Boundary terms in a cluster bound for the t–J model on the square lattice with diagonal bonds at n = 3/5

Spin-½ electrons move on an infinite two-dimensional lattice, and the operators c are projected so that no site is doubly occupied. The bond vectors, in the lattice basis, are of two types:
  α (sides): (1,0), (0,1), with t = −1, J = 0.4
  β (diagonals): (1,1), (1,−1), with t = −0.25, J = 0.03
Each site has eight bonds.

  H = Σ_bonds [−t T_ij + J(S_i·S_j − (1/4) n_i n_j)],

with T_ij = Σ_σ (c†_iσ c_jσ + h.c.), n_i = n_i↑ + n_i↓ and S_i the spin at i. There are n = 3/5 electrons per site, and e is the ground-state energy per site.

Take the cluster 01 02 10 11 12 20 21, with sites numbered 1 to 7 in that order. Sites are named by position, so 10 is the site at (1,0). Which equalities between the means of equivalent operators raise its lower bound on e most, starting from equal weights?

Bounds are rounded outwards (lower ones down, upper ones up), and a tiny safety margin can shift even round values. Gaps and percentages come from the printed numbers.

Averaging a ground state over the lattice's symmetries keeps its energy and gives equivalent terms equal means. So if a cluster operator h has the same total coefficient, for each type of term, as one cell of H − μ Σ n_i, then e − 0.6μ = ⟨h⟩, which is at least the lowest level λ of h over all sectors of particle number and Sᶻ. Each bound has its own best μ, and a cluster's means refer to a mixture of the lowest states of h with the right density. The cluster has the bonds α 12 14 25 34 36 45 47 67, β 13 15 24 37 46 57. Equal weights give
  h = 0.25(T_12 + T_14 + T_25 + T_34 + T_36 + T_45 + T_47 + T_67) + (1/12)(T_13 + T_15 + T_24 + T_37 + T_46 + T_57) + 0.1(S_1·S_2 + S_1·S_4 + S_2·S_5 + S_3·S_4 + S_3·S_6 + S_4·S_5 + S_4·S_7 + S_6·S_7) − 0.025(n_1 n_2 + n_1 n_4 + n_2 n_5 + n_3 n_4 + n_3 n_6 + n_4 n_5 + n_4 n_7 + n_6 n_7) + 0.01(S_1·S_3 + S_1·S_5 + S_2·S_4 + S_3·S_7 + S_4·S_6 + S_5·S_7) − 0.0025(n_1 n_3 + n_1 n_5 + n_2 n_4 + n_3 n_7 + n_4 n_6 + n_5 n_7) − μ[(1/7)(n_1 + n_2 + n_3 + n_4 + n_5 + n_6 + n_7)],
and e ≥ −1.2141 at μ ≈ 0.90. The largest sector has 210 states. Some of the means that should agree are (uncertified)
  T_12 −0.671, T_14 −0.475;
  S_1·S_2 −0.087, S_1·S_4 −0.043;
  n_1 n_2 0.224, n_1 n_4 0.324;
  T_13 −0.146, T_15 0.282, T_24 0.163;
  S_1·S_3 −0.014, S_1·S_5 −0.207, S_2·S_4 −0.084;
  n_1 n_3 0.381, n_1 n_5 0.393, n_2 n_4 0.321;
  n_1 0.635, n_2 0.532, n_4 0.596.

Upper bounds come from trial states. Uncorrelated sites, filled at random, have energy about −0.0774. A Fermi sea with one fixed spin direction on each site (a net spin of 0.30 per site) gives e ≤ −0.8536. Separate strips holding 13/16 of the bonds, in matrix-product states of bond dimension 120, give e ≤ −0.8466. A gap is the distance from a lower bound to −0.8536, relative to the energy −0.0774 + 0.8536 = 0.7762 gained over the uncorrelated sites.

If operators F and G are equivalent in the lattice, a multiple of F − G may be added to h, and the best one forces ⟨F⟩ = ⟨G⟩. Below, operators are averaged over the permutations generated by (1 3)(2 6)(5 7) and (1 5)(3 7). We write S_ij = ½ c†_i σ c_j + h.c. (σ being the Pauli matrices). For the five types of operator whose means disagree most, among simple ones on up to three orbitals, imposing just the most violated relation gives
  T_15 − T_13, with mean 0.428: e ≥ −1.1765;
  n_2 T_15 − n_4 T_13, with mean 0.344: e ≥ −1.1819;
  S_1·S_25 − S_1·S_34, with mean 0.273: e ≥ −1.1772;
  n_1 T_37 − n_1 T_57, with mean 0.246: e ≥ −1.1771;
  n_2 T_14 − n_1 T_25, with mean 0.230: e ≥ −1.1713.
Each step below makes such trials and keeps the best, reoptimizing all coefficients. An arrow is a translation, and ~ another symmetry.
step | F | G | their sites | ⟨F⟩, ⟨G⟩ before | both after | lower bound | its rise as a share of the starting gap
1 | n_2 T_14 | n_1 T_25 | 02 01 11 ~ 01 02 12 | −0.277, −0.507 | −0.376 | −1.1713 | 12%
2 | T_15 | T_13 | 01 12 ~ 01 10 | 0.409, −0.079 | −0.109 | −1.1323 | 11%
3 | n_2 | n_1 | 02 → 01 | 0.694, 0.554 | 0.607 | −1.1151 | 4.8%
4 | S_2·S_15 | S_4·S_15 | 02 01 12 ~ 11 01 12 | −0.052, −0.132 | −0.120 | −1.1105 | 1.3%
5 | n_1 T_23 | n_4 T_16 | 01 02 10 ~ 11 01 20 | 0.151, 0.078 | 0.059 | −1.1024 | 2.2%
6 | n_2 S_1·S_5 | n_4 S_1·S_5 | 02 01 12 ~ 11 01 12 | 0.015, −0.031 | −0.010 | −1.0946 | 2.2%
7 | n_2 | n_4 | 02 → 11 | 0.611, 0.536 | 0.600 | −1.0894 | 1.4%
8 | T_14 | T_12 | 01 11 ~ 01 02 | −0.480, −0.529 | −0.498 | −1.0836 | 1.6%
9 | S_2·S_14 | S_1·S_34 | 02 01 11 ~ 01 10 11 | 0.107, 0.035 | 0.080 | −1.0815 | 0.6%

At step 3 the largest mismatch, 0.183 between n_1 T_24 and n_2 T_15, would have gained 0.0022, against 0.0172 for the one kept. Steps 1, 4, 5, 6 and 9 bring in operators that h did not contain. Rounded to three decimals, the final certificate, at μ = −0.03, adds to h
  0.336(n_2 T_14 − n_1 T_25) + 0.132(T_15 − T_13) + 0.056(n_2 − n_1) + 0.191(S_2·S_15 − S_4·S_15) + 0.128(n_1 T_23 − n_4 T_16) + 0.327(n_2 S_1·S_5 − n_4 S_1·S_5) + 0.183(n_2 − n_4) + 0.317(T_14 − T_12) + 0.084(S_2·S_14 − S_1·S_34).
With 0, 1, 2, … electrons the lowest levels are about 0.00, −0.69, −0.89, −1.028, −1.064, −1.063, −1.056, −0.51. The proved minimum gives e ≥ −1.0636 − 0.03 × 0.6 = −1.0816. A separate certificate, not shown, has less rounded coefficients, and its own minimum over all particle numbers gives −1.0815.

Optimizing the weights of H's terms imposes 11 relations and gives −1.0888. Whole families add to that:
family | more relations | lower bound | share of that gap closed
+ S_k·S_ij | 11 | −1.0523 | 16%
+ n_k S_i·S_j | 11 | −1.0666 | 9.4%
+ n_k T_ij | 11 | −1.0718 | 7.2%
+ n_k n_i n_j | 4 | −1.0856 | 1.4%
+ the families on up to three orbitals together | 37 | −1.0455 | 18%
The single families' largest mismatches at the optimized weights are S_1·S_24 −0.073 against S_4·S_15 −0.143; n_2 S_1·S_5 0.014 against n_4 S_1·S_3 −0.017; n_4 T_15 0.016 against n_1 T_24 −0.037; n_1 n_2 n_5 0.145 against n_1 n_4 n_5 0.129.
The last row took 2 s from a warm start, and the nine chosen relations reach 79% of its gain over their starting point.

The gap 0.1919 of the best bound splits among the terms of H by the difference of their uncertified means:
term | coefficient per site | mean in the bound | in the best trial state | part of the gap
T_ij on α bonds | 2 | −0.4805 | −0.3934 | 0.174
S_i·S_j on α bonds | 0.8 | −0.0343 | 0.0803 | 0.092
n_i n_j on α bonds | −0.2 | 0.3061 | 0.3213 | −0.003
T_ij on β bonds | 0.5 | 0.0221 | −0.1338 | −0.078
S_i·S_j on β bonds | 0.06 | −0.0250 | 0.0889 | 0.007
n_i n_j on β bonds | −0.015 | 0.3475 | 0.3555 | −0.0001

Result: −1.0455 ≤ e ≤ −0.8536, a gap of 25%. The lower bound comes from adding the families on up to three orbitals together, by a separate certificate that is not shown.